Raising a lower bound with cutting planes, one fixed square at a time: one C–O σ bond and one lone pair of the molecule OC[SiH2]O with its O1–C bond stretched to 3.15 Å

The molecule CH₆O₂Si (SMILES OC[SiH2]O, with its heavy atoms numbered from the left), with its O1–C bond stretched from 1.43 to 3.15 Å. We keep 4 electrons in 3 atom-centred combinations of RHF/6-31G* orbitals, and freeze the other 38. They are 1 = p(O1→C), 2 = p(C→O1), 3 = sp(O1).

Let a_p and b_p remove an up and a down electron from orbital p, and E_pq = a_p†a_q + b_p†b_q. Then H = Σ h_pq E_pq + ½ Σ (pq|rs) (E_pq E_rs − δ_qr E_ps) is defined by these rounded integrals, with h_pq = h_qp and (pq|rs) = (qp|rs) = (rs|pq). Any others are set to zero. That can drop small repulsion integrals. With that and the rounding, this H is only a model of the active space. Energies are in millihartree.
h11 = −2105, h22 = −884, h33 = −2721, h12 = −14, h13 = −58, h23 = −12
(11|11) = 700, (11|22) = 204, (11|33) = 688, (22|22) = 598, (22|33) = 187, (33|33) = 862
(12|12) = 4, (13|13) = 110
(11|12) = −13, (11|13) = 15, (22|12) = −18, (22|13) = 20, (22|23) = −4, (33|12) = −16, (33|13) = −12, (33|23) = −2
(12|13) = 3, (13|23) = −5

E₀ is the lowest energy of this finite-basis H for N↑ = 2 up and N↓ = 2 down electrons. Write u_p = a_p†a_p and d_p = b_p†b_p for the occupations. ⟨H⟩ is linear in the moments, the expectation values of normal-ordered products, which make up the reduced density matrices (RDMs). As H is real, we can take the state to be real, so that a product and its adjoint have the same moment. We also average every state over exchanging up and down, so that ⟨d1⟩ = ⟨u1⟩ and so on. Minimizing ⟨H⟩ over all values of the moments that meet a chosen set of necessary conditions is a semidefinite program, and gives a lower bound (the variational 2-RDM method, or bootstrap).

The N-representability conditions that we impose are:
- Sum rules: ⟨(N↑ − 2)X⟩ = ⟨(N↓ − 2)X⟩ = 0, where X is 1, a_p†a_q or b_p†b_q.
- Box bounds: a product of occupations has a moment between 0 and 1, and any other moment is within ±0.5.
- ⟨A†A⟩ ≥ 0 for each single operator A that is a product of one or two creators or annihilators.
- The square O†O has ⟨O†O⟩ ≥ 0 for every real combination O of the operators in a chosen basis, so that their moment matrix ⟨A†B⟩ is positive semidefinite. It has a block for each way of changing N↑ and N↓, up to exchanging them: a†a (with b†b and 1), a†b, aa, ba, a†a†, a†b†, a and a†. Complete blocks give the P (pair), Q (hole pair) and G (particle–hole) conditions. With only two holes, Q alone would already be exact.

This H is small enough to diagonalize, so we do that first. To make a trial state, we take the main kets of the exact lowest state, and optimize and round their amplitudes. This trial state, which we don't normalize, gives an upper bound. In its kets, pq creates the singlet pair a_p†b_q† + a_q†b_p†, and pp creates a_p†b_p†.
ψ = 50|12 33⟩ + 26|11 33⟩ + 8|22 33⟩ − 3|11 23⟩ − |11 22⟩
Its energy is U ≈ −5760.164. The orbitals hold 1.11, 0.89 and 2.00 electrons. By the gap we mean U minus the lower bound, and by a gain or loss a rise or fall of the lower bound. We also solve with complete blocks beforehand, and use that bound and E₀ to judge our progress and decide when to stop.

We start with the operators that act only within orbitals {1, 3} or {2}:
Complete blocks: a, a†
Block a†a: all but a1†a2, a2†a1, a2†a3, a3†a2, b1†b2, b2†b1, b2†b3 and b3†b2
Block a†b: a1†b1, a1†b3, a2†b2, a3†b1, a3†b3
Block aa: a3a1
Block ba: b1a1, b3a1, b2a2, b1a3, b3a3
Block a†a†: a1†a3†
Block a†b†: a1†b1†, a1†b3†, a2†b2†, a3†b1†, a3†b3†
The bound is then −5887.5.

Instead of enlarging the basis, we now add cutting planes: single conditions ⟨O†O⟩ ≥ 0, in which O has up to 3 terms with fixed coefficients. The most violated cut on a few operators is the lowest eigenvector of their moment matrix at the minimizer. We also try 1 − θ times that matrix plus θ times the trial state's, which favours an O that nearly annihilates ψ. The eigenvectors are scaled and rounded to integers.

If the square averages to −v at the minimizer and to s in ψ, then moving the minimizer a fraction v/(v + s) of the way to ψ satisfies the cut. So its gain has the ceiling gap × v/(v + s). At each step we search all the operators, in the basis or not, for small sets that give a violated cut, and shortlist up to ten by cheap estimates that use ψ. We make their cuts for θ = 0, 0.5, 0.8 and 0.95, and discard any that the minimizer satisfies. We try the rest by solving again, and keep the best. Those that we show or work through are picked afterwards: the winner, and a random sample that favours cuts from the same set. Choices are made before rounding, and ties or very near ties are broken arbitrarily. Gains, losses and computed bounds follow from the rounded gaps, so a very small gain or loss shows as zero. Moments, matrix entries, weights and other diagnostics are each rounded from unrounded values, so they can disagree in the last digits, or show as zero when small. Numbers are computed in floating point unless they are called proved. Proved bounds are rounded outwards, and the windows between them come from the printed numbers. By the minimizer we mean the optimal moments, taken near their analytic centre if they aren't unique.

The dual solution is a certificate: it writes ⟨H⟩ as the bound plus nonnegative terms, such as weighted squares. A term's slack is its value in ψ, so the slacks add up to the gap and show where the bound, or ψ, falls short. In a tight certificate, an operator's square can therefore have a large weight only if the operator nearly annihilates ψ. A certificate's split into squares isn't unique, so squares that we quote in different places can come from different splits.

Step 1. The gap is 127.3. We try 10 cuts, and show 5.
Terms with most slack, taking at most one from each block: the square of a1† + 0.98 a2† + 0.5 a3† with weight 74 has 29; the square of a2 − a1 + 0.03 a3 with weight 29 has 12.
The minimizer has ⟨a1†b3†b2a3⟩ = 0.5 (0.00 in ψ; coefficient −20 in ⟨H⟩, counting every term with this moment) and ⟨a1†b2†b3a3⟩ = 0.5 (0.01 in ψ; coefficient −20 in ⟨H⟩). For A = a3†a1, B = b3†b2 and C = a1†a3,
⟨A†A⟩ = ⟨u1⟩ − ⟨u1u3⟩ = 0.00
⟨A†B⟩ = ⟨a1†b3†b2a3⟩ = 0.5, ⟨B†B⟩ = ⟨u2⟩ − ⟨u2u3⟩ = 0.0005
⟨A†C⟩ = 0, ⟨B†C⟩ = ⟨a1†b2†b3a3⟩ = 0.5, ⟨C†C⟩ = ⟨u3⟩ − ⟨u1u3⟩ = 0.50
In ψ, these entries are 0.002; 0, 0.00; 0, 0.01, 0.45.
θ | O | ⟨O†O⟩ | in ψ | ceiling | gain
0 | 2A − 2B + C | −5.5 | 0.42 | 118 | 13.7
0.8 | 3A − 3B + C | −11 | 0.4 | 123 | 12.7
0.95 | A − B | −1.0 | <0.01 | 127 | 10.0
0.95 | a3†a2 − b3†b1 | −1.0 | <0.01 | 127 | 10.0
0.95 | a2†b3† − a3†b1† | −1.0 | <0.01 | 127 | 10.0
We keep the square of 2 a3†a1 − 2 b3†b2 + a1†a3. Since b3†b2 puts an electron into the nearly full sp(O1), it nearly annihilates ψ, and its square averages to only 0.0017 there.

Step 2. The gap is 113.6. We try 15 cuts, and show 8.
The minimizer has ⟨a1†b2†b1a2⟩ = −0.50 (0.43 in ψ; coefficient 8 in ⟨H⟩) and ⟨d2a1†a2⟩ = 0.5 (0.07 in ψ; coefficient −72 in ⟨H⟩). For A = b2a1, B = b1a2 and C = b2a2,
⟨A†A⟩ = ⟨u1d2⟩ = 0.5
⟨A†B⟩ = ⟨a1†b2†b1a2⟩ = −0.50, ⟨B†B⟩ = ⟨u1d2⟩ = 0.5
⟨A†C⟩ = ⟨d2a1†a2⟩ = 0.5, ⟨B†C⟩ = ⟨d2a1†a2⟩ = 0.5, ⟨C†C⟩ = ⟨u2d2⟩ = 0
In ψ, these entries are 0.44; 0.434, 0.44; 0.07, 0.07, 0.0113.
θ | O | ⟨O†O⟩ | in ψ | ceiling | gain
0 | A + B − C | −2.0 | 1.5 | 65 | 8.0
0.5 | 2C − A − B | −4.0 | 1.2 | 87 | 10.0
0.8 | 4C − A − B | −8.0 | 0.81 | 103 | 10.0
0.95 | 8C − A − B | −16 | 0.2 | 112 | 10.0
0 | 2 a1†b2 + a2†b2 | −1.5 | 0.20 | 100 | 7.5
0.8 | 3 b2a2 − b2a1 | −2.5 | 0.12 | 108 | 8.3
0.8 | 3 b2a2 − b1a2 | −2.5 | 0.12 | 108 | 8.3
0.8 | a1†b1† + a2†b3† | −1.0 | 0.02 | 111 | 6.0
We keep the square of 8 b2a2 − b2a1 − b1a2. To see why b2a2 and b1a2 go together, note that b2a2|22 33⟩ = b1a2|12 33⟩. These kets have amplitudes 8 and 50 in ψ, so they cancel in b2a2 − 0.16 b1a2. Its square averages to 0.00022 in ψ, against 0.011 for b2a2 alone.

Step 3. The gap is 103.6. We try 6 cuts, and show 5.
Slack in each block or other part of the certificate, leaving out any that rounds to zero: box bounds 28, single operators 10, a†a 5, cuts 1, a†b 6, ba 5, a†b† 8, a 12, a† 29.
The minimizer has ⟨a1†a2⟩ = 0.50 (0.30 in ψ; coefficient −56 in ⟨H⟩) and ⟨u2⟩ = 0.5 (0.45 in ψ). For A = a2†b2† and B = a1†b2†,
⟨A†A⟩ = 1 − 2⟨u2⟩ + ⟨u2d2⟩ = 0
⟨A†B⟩ = −⟨a1†a2⟩ + ⟨d2a1†a2⟩ = −0.50, ⟨B†B⟩ = 1 − ⟨u1⟩ − ⟨u2⟩ + ⟨u1d2⟩ = 0.50
In ψ, these entries are 0.12; −0.226, 0.43.
θ | O | ⟨O†O⟩ | in ψ | ceiling | gain
0 | 2A + B | −1.5 | <0.01 | 104 | 68.8
0.5 | 2 a2†b1 + a1†b1 | −1.5 | 0.01 | 103 | 37.0
0 | 2 a2†b1 − a2†b2 | −1.5 | 0.01 | 103 | 68.0
0.95 | a1†b1† + a2†b3† | −1.0 | 0.02 | 102 | 6.0
0.5 | 2 a2†b2† + a2†b1† | −1.5 | <0.01 | 104 | 68.8
We keep the square of 2 a2†b2† + a1†b2†. Note that a2†b2†|11 33⟩ = −a1†b2†|12 33⟩. These kets have amplitudes 26 and 50 in ψ, so they cancel in a2†b2† + 0.52 a1†b2†. Its square averages to 0 in ψ, against 0.12 for a2†b2† alone.

Step 4. The gap is 34.8. We try 16 cuts, and show 5.
Terms with most slack: 12(0.5 + ⟨a1†b1†b3a2⟩) has 6; 12(0.5 + ⟨a1†b2†b1a3⟩) has 6.
The minimizer has ⟨a1†b1†b3a2⟩ = −0.5 (0.00 in ψ; coefficient 12 in ⟨H⟩). For A = a1†b1† and B = a3†b2†,
⟨A†A⟩ = 1 − 2⟨u1⟩ + ⟨u1d1⟩ = 0
⟨A†B⟩ = ⟨a1†b1†b3a2⟩ = −0.5, ⟨B†B⟩ = 1 − ⟨u2⟩ − ⟨u3⟩ + ⟨u2d3⟩ = 0.00
In ψ, these entries are 0.01; 0.004, 0.00.
θ | O | ⟨O†O⟩ | in ψ | ceiling | gain
0 | A + B | −1.0 | 0.02 | 34 | 6.0
0.95 | 15 b3†b1 + a1†a2 + a2†a1 | −28 | 1.5 | 33 | 11.4
0.5 | 2 a3†b1 − a1†b2 − a2†b1 | −4.0 | 0.03 | 35 | 9.9
0.5 | 2 a2†b1 − 2 a3†b1 − a2†b3 | −5.6 | 0.79 | 30 | 6.0
0.5 | a1†b1† + a2†b3† | −1.0 | 0.02 | 34 | 6.0
We keep the square of 15 b3†b1 + a1†a2 + a2†a1. Since b3†b1 puts an electron into the nearly full sp(O1), it nearly annihilates ψ, and its square averages to only 0.0017 there.

Step 5. The gap is 23.44. We try 27 cuts, and show 8.
Slack by part: box bounds 15.5, single operators 1.8, a†a 0.2, cuts 3.3, ba 0.2, a†b† 1.9, a† 0.5.
The minimizer has ⟨d2a2†a3⟩ = 0.5 (0.00 in ψ; coefficient −16 in ⟨H⟩) and ⟨a1†b2†b3a3⟩ = 0.5 (0.01 in ψ; coefficient −20 in ⟨H⟩). For A = a3†b2, B = a1†b3 and C = a2†b2,
⟨A†A⟩ = ⟨u2⟩ − ⟨u2d3⟩ = 0
⟨A†B⟩ = −⟨a1†b2†b3a3⟩ = −0.5, ⟨B†B⟩ = ⟨u3⟩ − ⟨u1d3⟩ = 0.50
⟨A†C⟩ = −⟨d2a2†a3⟩ = −0.5, ⟨B†C⟩ = −⟨a1†b2†b3a2⟩ = 0.03, ⟨C†C⟩ = ⟨u2⟩ − ⟨u2d2⟩ = 0.5
In ψ, these entries are 0.00; −0.01, 0.45; 0.00, 0.026, 0.44.
θ | O | ⟨O†O⟩ | in ψ | ceiling | gain
0 | 2A + B + C | −2.9 | 0.90 | 17.9 | 6.37
0.8 | 4A + B + C | −6.9 | 0.86 | 20.8 | 7.70
0.95 | 12A + B + C | −23 | 0.7 | 22.7 | 8.58
0.5 | a2†b1 − a3†b1 | −1.0 | 0.09 | 21.5 | 3.98
0.8 | a1†b3† − a2†b3† | −0.62 | 0.002 | 23.4 | 2.63
0.95 | 3 a2†b3† − a2†b2† | −2.9 | 0.05 | 23.0 | 3.93
0.5 | 2 a2†b2† − 2 a3†b2† + a3†b1† | −5.2 | 0.37 | 21.9 | 5.05
0.5 | a2†b2† − a3†b2† | −1.0 | 0.09 | 21.5 | 3.96
We keep the square of 12 a3†b2 + a1†b3 + a2†b2.

Step 6. The gap is 14.86. We try 14 cuts, and show 6.
Slack by part: box bounds 6.6, single operators 1.8, a†a 0.3, cuts 3.6, ba 0.2, a†b† 2.0, a† 0.4.
The minimizer has ⟨d3a1†a2⟩ = 0.5 (0.30 in ψ; coefficient −64 in ⟨H⟩) and ⟨a1†a2⟩ = 0.19 (0.30 in ψ; coefficient −56 in ⟨H⟩). For A = a3†b1 and B = a3†b2,
⟨A†A⟩ = ⟨u1⟩ − ⟨u1d3⟩ = 0.00
⟨A†B⟩ = ⟨a1†a2⟩ − ⟨d3a1†a2⟩ = −0.31, ⟨B†B⟩ = ⟨u2⟩ − ⟨u2d3⟩ = 0
In ψ, these entries are 0.002; 0, 0.00.
θ | O | ⟨O†O⟩ | in ψ | ceiling | gain
0 | A + B | −0.62 | 0.002 | 14.8 | 2.74
0.8 | 4 a3†a2 + 2 d1 − d3 | −11 | 0.9 | 13.7 | 3.33
0.95 | 3 a3†b1 − a2†b1 | −3.0 | 0.06 | 14.6 | 3.03
0.95 | 3 a3†b1 + 2 a3†b2 − a2†b1 | −6.7 | 0.06 | 14.7 | 5.39
0.95 | a1†b3† − a2†b3† | −0.62 | 0.002 | 14.8 | 2.74
0.95 | 2 a2†b3† − 2 a3†b3† − a1†b3† | −5.2 | 0.01 | 14.8 | 2.27
We keep the square of 3 a3†b1 + 2 a3†b2 − a2†b1.

Step 7. The gap is 9.47. We try 8 cuts, and show 4.
Slack by part: box bounds 1.0, a†a 0.1, cuts 3.8, a†b 0.2, a†b† 3.5, a† 0.9.
The minimizer has ⟨d3a2†a3⟩ = 0.5 (−0.01 in ψ; coefficient −8 in ⟨H⟩). For A = a3†b2 and B = a3†b3,
⟨A†A⟩ = ⟨u2⟩ − ⟨u2d3⟩ = 0
⟨A†B⟩ = ⟨a2†a3⟩ − ⟨d3a2†a3⟩ = −0.51, ⟨B†B⟩ = ⟨u3⟩ − ⟨u3d3⟩ = 0.00
In ψ, these entries are 0.00; 0.00, 0.00.
θ | O | ⟨O†O⟩ | in ψ | ceiling | gain
0 | A + B | −1.0 | <0.01 | 9.5 | 1.02
0.5 | a2†b3† + a3†b2† − a3†b3† | −2.0 | 0.01 | 9.4 | 1.02
0.95 | a2†b3† − a3†b3† | −1.0 | <0.01 | 9.5 | 1.02
0 | a3†b2† − a3†b3† | −1.0 | <0.01 | 9.5 | 1.02
We keep the square of a3†b2 + a3†b3.

Step 8. The gap is 8.45. We try 18 cuts, and show 7.
The minimizer has ⟨u2⟩ = 0.33 (0.45 in ψ). For A = a1†b2 and B = a2†b2,
⟨A†A⟩ = ⟨u2⟩ − ⟨u1d2⟩ = 0.0001
⟨A†B⟩ = −⟨d2a1†a2⟩ = −0.041, ⟨B†B⟩ = ⟨u2⟩ − ⟨u2d2⟩ = 0.327
In ψ, these entries are 0.011113; −0.06946, 0.4357.
θ | O | ⟨O†O⟩ | in ψ | ceiling | gain
0 | 7A + B | −0.24 | 0.008 | 8.2 | 1.66
0.95 | 13A + 2B | −0.81 | 0.009 | 8.4 | 1.50
0.95 | 7 a2†b1 + 4 a1†b1 | −2.6 | 0.13 | 8.0 | 0.00
0.95 | 13 b2a2 − 2 b2a1 | −0.81 | 0.039 | 8.1 | 1.49
0 | 7 b2a2 − b1a2 | −0.24 | 0.016 | 7.9 | 1.66
0.8 | 3 a2†b2† + 2 a1†b2† | −0.71 | 0.084 | 7.6 | 0.77
0.8 | 3 a2†b2† + 2 a2†b1† | −0.71 | 0.084 | 7.6 | 0.77
We keep the square of 7 a1†b2 + a2†b2. Note that a1†b2|22 33⟩ = −a2†b2|12 33⟩. These kets have amplitudes 8 and 50 in ψ, so they cancel in a1†b2 + 0.16 a2†b2. Its square averages to 0.00004 in ψ, against 0.011 for a1†b2 alone.

Step 9. The gap is 6.79. We try 24 cuts, and show 8.
Slack by part: a†a 0.1, cuts 3.1, a†b 0.3, a†b† 1.9, a† 1.4.
Terms with most slack: the square of a1†b1† − 0.07 a1†b3† − 0.07 a3†b1† + 0.03 a2†b2† + … with weight 146 has 1.9; the square of a3† + 0.17 a1† + 0.1 a2† with weight 365 has 1.4; the square of a3†a1 − b3†b2 + 0.5 a1†a3 with weight 10 has 1.1.
The minimizer has ⟨a1†a2⟩ = 0.47 (0.30 in ψ; coefficient −56 in ⟨H⟩) and ⟨u1⟩ = 0.68 (0.55 in ψ). For A = a1†b2† and B = a2†b2†,
⟨A†A⟩ = 1 − ⟨u1⟩ − ⟨u2⟩ + ⟨u1d2⟩ = 0.32
⟨A†B⟩ = −⟨a1†a2⟩ + ⟨d2a1†a2⟩ = −0.442, ⟨B†B⟩ = 1 − 2⟨u2⟩ + ⟨u2d2⟩ = 0.362
In ψ, these entries are 0.434; −0.22573, 0.1174.
θ | O | ⟨O†O⟩ | in ψ | ceiling | gain
0 | A + B | −0.20 | 0.10 | 4.5 | 1.06
0.5 | 4B + 3A | −1.9 | 0.37 | 5.7 | 1.34
0.8 | 3B + 2A | −0.77 | 0.084 | 6.1 | 1.44
0.95 | 9B + 5A | −2.5 | 0.04 | 6.7 | 1.58
0.8 | 3 a2†b1 + a1†b1 − a2†b2 | −1.4 | 0.10 | 6.3 | 0.91
0 | 3 b1a1 − 2 b2a1 − 2 b1a2 | −4.6 | 2.6 | 4.3 | 0.62
0.95 | 7 a2†b2† + 2 a1†b2† + 2 a2†b1† | −4.0 | 0.06 | 6.7 | 3.13
0.8 | 3 a2†b2† + 2 a2†b1† | −0.77 | 0.084 | 6.1 | 1.44
We keep the square of 7 a2†b2† + 2 a1†b2† + 2 a2†b1†. Note that a2†b2†|11 33⟩ = −a2†b1†|12 33⟩. These kets have amplitudes 26 and 50 in ψ, so they cancel in a2†b2† + 0.52 a2†b1†. Its square averages to 0 in ψ, against 0.12 for a2†b2† alone.

Step 10. The gap is 3.66. We try 17 cuts, and show 7.
The minimizer has ⟨a1†b1†b2a2⟩ = −0.04 (0.04 in ψ; coefficient 8 in ⟨H⟩). For A = a1†b2, B = a2†b1 and C = a1†b1,
⟨A†A⟩ = ⟨u2⟩ − ⟨u1d2⟩ = 0.016
⟨A†B⟩ = −⟨a1†b1†b2a2⟩ = 0.044, ⟨B†B⟩ = ⟨u1⟩ − ⟨u1d2⟩ = 0.124
⟨A†C⟩ = ⟨a1†a2⟩ − ⟨d1a1†a2⟩ = 0.08, ⟨B†C⟩ = −⟨d1a1†a2⟩ = −0.237, ⟨C†C⟩ = ⟨u1⟩ − ⟨u1d1⟩ = 0.43
In ψ, these entries are 0.01111; −0.03612, 0.11894; 0.06946, −0.22573, 0.4341.
θ | O | ⟨O†O⟩ | in ψ | ceiling | gain
0 | 2A − 2B − C | −0.63 | 0.063 | 3.3 | 0.63
0.5 | 3A − 3B − 2C | −1.6 | 0.01 | 3.6 | 0.87
0.95 | 5A − 4B − 3C | −3.6 | 0.03 | 3.6 | 0.44
0.5 | 11 a1†b2 + 2 a2†b2 | −0.15 | 0.031 | 3.0 | 0.36
0.5 | 11 b2a2 − 2 b2a1 | −0.11 | 0.053 | 2.47 | 0.25
0.5 | 11 b2a2 − 2 b1a2 | −0.11 | 0.053 | 2.47 | 0.25
0 | a1†b3† − a3†b2† | −0.11 | 0.002 | 3.6 | 0.00
We keep the square of 3 a1†b2 − 3 a2†b1 − 2 a1†b1. Note that a2†b1|11 33⟩ = −a1†b1|12 33⟩. These kets have amplitudes 26 and 50 in ψ, so they cancel in a2†b1 + 0.52 a1†b1. Its square averages to 0.0016 in ψ, against 0.12 for a2†b1 alone.

Step 11. The gap is 2.790. We try 11 cuts, and show 7.
Slack by part: cuts 2.29, a†b† 0.03, a† 0.47.
Terms with most slack: the square of a3†a1 − b3†b2 + 0.5 a1†a3 with weight 10 has 1.1; the square of b3†b1 + 0.07 a1†a2 + 0.07 a2†a1 with weight 90 has 0.6.
The minimizer has ⟨d2a1†a2⟩ = 0.077 (0.069 in ψ; coefficient −72 in ⟨H⟩) and ⟨u1d2⟩ = 0.4384 (0.4358 in ψ). For A = a1†b2 and B = a2†b2,
⟨A†A⟩ = ⟨u2⟩ − ⟨u1d2⟩ = 0.013063
⟨A†B⟩ = −⟨d2a1†a2⟩ = −0.07702, ⟨B†B⟩ = ⟨u2⟩ − ⟨u2d2⟩ = 0.4382
In ψ, these entries are 0.011113; −0.069457, 0.4357.
θ | O | ⟨O†O⟩ | in ψ | ceiling | gain
0 | 11A + 2B | −0.055 | 0.031 | 1.78 | 0.067
0.5 | 6A + B | −0.016 | 0.0023 | 2.44 | 0.116
0.95 | 19A + 3B | −0.12 | 0.015 | 2.48 | 0.146
0 | 17 b2a2 − 3 b2a1 | −0.079 | 0.10 | 1.23 | 0.028
0.5 | 6 b2a2 − b1a2 | −0.0086 | 0.0087 | 1.39 | 0.028
0.95 | a1†b3† − a3†b2† | −0.10 | 0.002 | 2.74 | 0.000
0.5 | a2†b3† − a3†b1† | −0.10 | 0.002 | 2.74 | 0.000
We keep the square of 19 a1†b2 + 3 a2†b2.

With 11 cuts, the bound is −5762.808 and the gap is 2.644. We stop here, because our limited search finds no candidate that gains much, though a wider one might. These are the cuts' weights in the final certificate, and what each is now worth:
step | gain when added | weight now | loss if removed now
1 | 13.7 | 2.5 | 13.80
2 | 10.0 | 0 | 0.000
3 | 68.8 | 37 | 0.64
4 | 11.4 | 0.40 | 11.43
5 | 8.58 | 0.42 | 9.59
6 | 5.39 | 1.0 | 6.48
7 | 1.02 | 1.0 | 1.00
8 | 1.66 | 5.0 | 0.251
9 | 3.13 | 1.0 | 2.03
10 | 0.87 | 0.60 | 0.56
11 | 0.146 | 1.3 | 0.146
Putting the cuts' terms into the basis instead (10 more operators), so that the solver can choose the coefficients, leaves a gap of 0.237.

For comparison, we can always take the most violated cut that we find, with θ = 0. That gives these cuts and gaps: a1†b1† + a1†b2† + a2†b1† → 121.3; a1†b2† + a2†b1† − a3†b3† → 119.3; a2†b2† − a2†b3† − a3†b2† → 115.2; a1†b2 − a3†b1 + a3†b3 → 103.2; a1†b1† + a1†b3† − a3†b2† → 99.2; 2 a3†b2 + 2 a3†b3 + a1†b3 → 93.7; 3 a1†b3† − 2 a1†b2† + 2 a2†b1† → 89.1; 2 b2a2 − b2a1 − b1a2 → 84.8; 2 a2†b2† + a1†b2† + a2†b1† → 80.2; 2 a1†b3 + 2 a3†b2 + a2†b3 → 75.9. After as many cuts, the search above had 2.790.

Completing every block, which gives all of P, Q and G, would leave a gap of 0.237. Adding the T1 and T2 conditions as well, ⟨O†O + OO†⟩ ≥ 0 for every cubic O, would leave 0.237.

For a proof in whole numbers, we take the conditions that we chose, and leave out operators or split blocks wherever that loses little. We then search for whole numbers near their sum-of-squares certificate for 20⟨H⟩, by lattice reduction and simulated annealing, having found nothing good enough for 4⟨H⟩ or 10⟨H⟩. Each Gram matrix Z below is given by its lower triangle. It is positive semidefinite, since in Gaussian elimination every pivot is positive, and so Σ Z_AB ⟨A†B⟩ ≥ 0.

a3†b1: 68
a2†b2: −8 2
Pivots: 68, 1.1

a3†b3†: 17023
a1†b3†: −647 7112
a3†b1†: −633 2200 7106
a1†b1†: 2200 −127 −73 795
a2†b2†: 0 20 −60 −181 68
Pivots: 17023, 7087, 6414, 510, 3.3

a3†: 16904
a1†: 1400 117
a2†: 740 62 33
Pivots: 16904, 1.1, 0.12

Single squares, with |O|² = O†O: 50|2 a3†a1 − 2 b3†b2 + a1†a3|² + 8|15 b3†b1 + a1†a2 + a2†a1|² + 8|12 a3†b2 + a1†b3 + a2†b2|² + 20|3 a3†b1 + 2 a3†b2 − a2†b1|² + 20|a3†b2 + a3†b3|² + 108|7 a1†b2 + a2†b2|² + 29|3 a1†b2 − 3 a2†b1 − 2 a1†b1|² + 24|19 a1†b2 + 3 a2†b2|² + 682|2 a2†b2† + a1†b2†|² + 20|7 a2†b2† + 2 a1†b2† + 2 a2†b1†|²
Sum rules: (N↑ − 2)(−30712 + 12732 u1 − 880 a1†a2 + 1600 a1†a3 − 4758 u2 − 240 a2†a3 + 12438 u3 + 13321 d1 − 1040 b1†b2 + 1600 b1†b3 + 8495 d2 − 120 b2†b3 + 237 d3)
Subtract the averages of all these from 20⟨H⟩. For example, these coefficients of 20⟨H⟩ split as follows:
⟨a1†a2⟩: −1120 = −3956 (single squares) − 124 (a†) + 2960 (sum rules)
⟨a1†a3⟩: −4640 = 2960 (a†b†) − 2800 (a†) − 4800 (sum rules)
⟨d1a1†a2⟩: −1040 = −1040 (sum rules)
⟨d1a1†a3⟩: 1200 = −400 (a†b†) + 1600 (sum rules)
⟨u2a1†a3⟩: 1600 = 1600 (sum rules)
⟨u3a1†a2⟩: −880 = −880 (sum rules)
⟨a1†b2†b1a2⟩: 160 = 160 (single squares)
⟨d2a1†a2⟩: −1440 = −400 (single squares) − 1040 (sum rules)
⟨d3a1†a2⟩: −1280 = −240 (single squares) − 1040 (sum rules)
⟨d3a1†a3⟩: −960 = −2560 (a†b†) + 1600 (sum rules)
The remainder is −115132 − 126⟨u3⟩ + 42⟨u1u2⟩ + 23⟨u2d2⟩ − 8⟨d2a2†a3⟩ − 8⟨a1†b2†b3a3⟩, which by the box bounds is at least −115266.
So E₀ ≥ −115266/20. The computed bound was −5762.808, so this shorter proof gives up 0.492.

With the trial state, we have proved −5763.30 ≤ E₀ ≤ −5760.16, a window of 3.14. Our earlier diagonalization gave E₀ ≈ −5760.40, so the lower bound is off by 2.90 and the upper by 0.24.